A donor at the centre of a square quantum well

An electron between hard walls at z = 0 and 0.75 has H = ½p² − 1/r, with r measured from z = 0.375 on the axis, in effective atomic units. In the continuum, enclose E, the second level with L_z = 0 that is even about the midplane, measured from (8/9)π².

Bounds are rounded outwards (lower ones down, upper ones up), with the costs Δ rounded down, and θ and the lowest K up. Percentages come from the printed bounds, and the one after “at most” is rounded up.

With ρ the distance in the plane, 1/r ≤ 1/ρ gives the two-dimensional level n = 3/2, E ≥ −2/9.

Subband n is sin(nπz/0.75). The next six subbands of even parity, 3, 5, 7, 9, 11 and 13, cost 8, 24, 48, 80, 120 and 168 times (8/9)π² more than the lowest, or at least Δ = 70.1, 210, 421, 701, 1052 and 1473. Hydrogen's ground state gives ⟨1/r⟩ ≤ √(2⟨K⟩) for the whole kinetic energy K. The ratio of that bound to K's excess over the threshold falls as K grows. So in the higher subbands it is greatest at their lowest K, about 79, where it's √158/70.1 ≤ θ = 0.18. So 0.82Δ is left after the attraction. Let V(ρ) be the elements of 1/r from the lowest subband, with V₁ the diagonal one. Keeping that subband alone, the planar well of depth V₁ bounds E from above. Completing a square with each higher subband's remaining cost gives the deeper well W = V₁ + ΣV²/(0.82Δ), which bounds it from below. The table shows three of the V. Its W sums five, unrounded, and charges the rest of the variance to the sixth Δ.
ρ | 1/ρ | V₁ | V to 3 | V to 5 | V to 7 | variance of 1/r | W | 0.99/ρ + 0.005
0.03 | 33.3 | 12.9 | −6.7 | 4.0 | −2.7 | 76 | 13.8 | 33.0
0.06 | 16.7 | 9.40 | −3.7 | 1.6 | −0.88 | 17 | 9.65 | 16.5
0.1 | 10.0 | 7.03 | −2.0 | 0.59 | −0.24 | 4.4 | 7.10 | 9.91
0.2 | 5.00 | 4.31 | −0.63 | 0.048 | −0.020 | 0.40 | 4.31 | 4.96
0.4 | 2.50 | 2.38 | −0.13 | −0.011 | −0.0043 | 0.017 | 2.38 | 2.48
0.8 | 1.25 | 1.23 | −0.019 | −0.0030 | −0.0010 | 3.9e-4 | 1.23 | 1.24
1 | 1.00 | 0.991 | −0.010 | −0.0017 | −5.8e-4 | 1.1e-4 | 0.991 | 0.995
3 | 0.333 | 0.333 | −3.9e-4 | −7.2e-5 | −2.5e-5 | 1.6e-7 | 0.333 | 0.335
5 | 0.200 | 0.200 | −8.5e-5 | −1.6e-5 | −5.5e-6 | 7.6e-9 | 0.200 | 0.203
10 | 0.100 | 0.100 | −1.1e-5 | −2.0e-6 | −6.9e-7 | 1.2e-10 | 0.100 | 0.104
The last column is proved to exceed W, so E ≥ −0.005 − 0.99²/(2·1.5²) ≥ −0.223, which gains nothing. The mean squared separation along z is 0.5625·(1/12 − 0.5/π²) ≈ 0.01838, so far out V₁ ≈ 1/ρ − 0.00919/ρ³.

Fine staircases put V₁'s level between −0.19075 and −0.19038, so E ≤ −0.19038. All the V² add up to the variance of 1/r in the lowest subband, so W's sum can stop after a few terms, with the remainder charged to the next Δ:
terms | next Δ | lower | gap/binding | seconds
0 | 70.1 | −0.19203 | 0.87% | 0.6
1 | 210 | −0.19162 | 0.65% | 0.6
2 | 421 | −0.19155 | 0.61% | 0.6
3 | 701 | −0.19153 | 0.60% | 0.6
5 | 1473 | −0.19152 | 0.60% | 0.7
So one subband misses at most 0.60% of the binding energy, which is taken at the upper bound. The staircases' own error is 32% of the last gap.

The one-subband state has ⟨ρ⟩ ≈ 4.06 and ⟨V₁⟩ ≈ 0.361, and ⟨V²⟩/Δ is 0.038/70.1 ≈ 5.4e-4 for 3, 0.011/210 ≈ 5.2e-5 for 5, 0.0056/421 ≈ 1.3e-5 for 7, 0.0033/701 ≈ 4.7e-6 for 9 and 0.0022/1052 ≈ 2.1e-6 for 11 (uncertified).

Scaling the whole geometry, with each E measured from its own subband:
width | θ | lower | upper | gap/binding
0.225 | 0.054 | −0.208717 | −0.208454 | 0.13%
0.45 | 0.11 | −0.199977 | −0.199412 | 0.28%
0.6 | 0.15 | −0.195414 | −0.194583 | 0.43%
0.75 | 0.18 | −0.19152 | −0.19038 | 0.60%
0.9 | 0.22 | −0.18816 | −0.18664 | 0.81%